Band bottom of a simple cubic array of dots and antidots with space group Pm3̄m

A particle in the infinite continuum has H = −∇²/(4π²) + V. The cell is spanned by perpendicular vectors of length 1. With centres in fractional coordinates, V = −0.2 in a ball of radius 0.41 centred at (0, 0, 0); V = 0.2 in a ball of radius 0.32 centred at (1/2, 1/2, 1/2); and V = 0 elsewhere. Bound its least energy E₀.

Bounds are rounded outwards (lower ones down, upper ones up), and each term in a sum's upper bound is rounded up. Percentage widths come from the printed numbers.

The balls fill f = (4π/3)×0.41³ ≈ 0.2886956 and (4π/3)×0.32³ ≈ 0.13726 of the cell. So ⟨V⟩ ≈ −0.030287, its variance is σ² ≈ 0.01612, and −0.2 ≤ E₀ ≤ −0.0302. Wave vectors are listed in the reciprocal basis, so exp(2πi G·r) is periodic for integers G = (h, j, l), and |G|² = h² + j² + l². The ground state is periodic, and every wave but the constant has kinetic energy t = |G|² ≥ 1. Temple's bound is ⟨V⟩ − σ²/(1 − 0.2 − ⟨V⟩) ≥ −0.0498. Capping all those t at 1 lowers H to 1 + V minus the projector on the constant. So E is a lower bound if 1 + V − E is positive, with harmonic mean at least 1. At E = −0.0463 that mean is 1/(0.2886956/0.8463 + 0.13726/1.2463 + 0.5740444/1.0463) ≈ 1.00010.

The Fourier coefficients are V(G) = Σ V f F S, where F = 3(sin x − x cos x)/x³ at x = 2π|G| × radius, and S is the mean of exp(−2πi G·r) over the centres. Let w sum |V(G)|² over a set of equivalent G, so that by Parseval the w total σ². Off the constant, H ≥ t − 0.2, so by the Schur complement any E below 0.8 with Σ w/(t − 0.2 − E) ≤ ⟨V⟩ − E is a lower bound. Try E = −0.0455, with F and w calculated from unrounded values:

G | count | t | x | F | S | w | w/(t − 0.1545) ≤
(1, 0, 0) | 6 | 1 | 2.58, 2.01 | 0.476, 0.650 | 1, −1 | 0.012317 | 0.01457
(1, 1, 0) | 12 | 2 | 3.64, 2.84 | 0.168, 0.393 | 1, 1 | 1.37×10⁻⁵ | 0.00001
(1, 1, 1) | 8 | 3 | 4.46, 3.48 | 0.005, 0.209 | 1, −1 | 0.0002894 | 0.00011
(2, 0, 0) | 6 | 4 | 5.15, 4.02 | −0.068, 0.083 | 1, 1 | 0.0002303 | 0.00006
(2, 1, 0) | 24 | 5 | 5.76, 4.50 | −0.086, −0.0004 | 1, −1 | 0.0005965 | 0.00013
(2, 1, 1) | 24 | 6 | 6.31, 4.92 | −0.075, −0.051 | 1, 1 | 0.0002074 | 0.00004
(2, 2, 0) | 12 | 8 | 7.29, 5.69 | −0.024, −0.086 | 1, 1 | 1.16×10⁻⁵ | 0.00001
(3, 0, 0) | 6 | 9 | 7.73, 6.03 | 0.0002, −0.083 | 1, −1 | 3.111×10⁻⁵ | 0.00001
(2, 2, 1) | 24 | 9 | 7.73, 6.03 | 0.0002, −0.083 | 1, −1 | 0.0001244 | 0.00002

The remaining 0.00230, or 14% of σ², has t ≥ 10 and adds at most 0.00024. The total, 0.01520, is under ⟨V⟩ − E ≥ 0.01521, so E₀ ≥ −0.0455, which beats −0.0463.

Now keep all waves below t = Λ, and write [g] for a function's matrix in them. Schur's bound subtracts ([V²] − [V]²)/(Λ − 0.2 − E) from [V]. Capping the kinetic energy at Λ replaces [V] by [1/(Λ + V − E)]⁻¹ − Λ + E, since a positive g is at least [1/g]⁻¹. Either way, E is a lower bound if t plus that matrix has no eigenvalue below E.

waves | Λ | Ritz (upper) | Schur | capped | width/(⟨V⟩ − E₀) | time
1 | 1 | −0.030 | −0.050 | −0.047 | 136% | 15 ms
19 | 3 | −0.0423 | −0.0437 | −0.0437 | 11% | 23 ms
57 | 6 | −0.04264 | −0.04310 | −0.04309 | 3.6% | 33 ms
147 | 11 | −0.04272 | −0.04292 | −0.04291 | 1.5% | 0.1 s
389 | 21 | −0.042757 | −0.042832 | −0.042832 | 0.60% | 0.9 s
1021 | 40 | −0.042775 | −0.042802 | −0.042802 | 0.22% | 9.9 s

So −0.042802 ≤ E₀ ≤ −0.042775. From 147 waves on, the width falls about as Λ^−1.5. The Ritz state has kinetic energy 0.012, and 37% and 9.3% of its weight in the two sets of balls, which fill 29% and 14%.

Second-order perturbation theory has Σw/t ≈ 0.012317 + 0.000007 + 0.000096 + 0.000058 + 0.000119 + 0.000035 + 0.000001 + 0.000003 + 0.000014, plus at most 0.00023. Its energy, in [−0.0432, −0.0429], is provably too low.

At other strengths:

V scaled by | ⟨V⟩ | capped, one wave | E₀ from 389 waves
−1 | 0.0303 | 0.0137 | [0.01734, 0.01743]
0.25 | −0.0076 | −0.0086 | [−0.00837, −0.00836]
1 | −0.0303 | −0.0463 | [−0.042832, −0.042757]
4 | −0.1211 | −0.3610 | [−0.30433, −0.30333]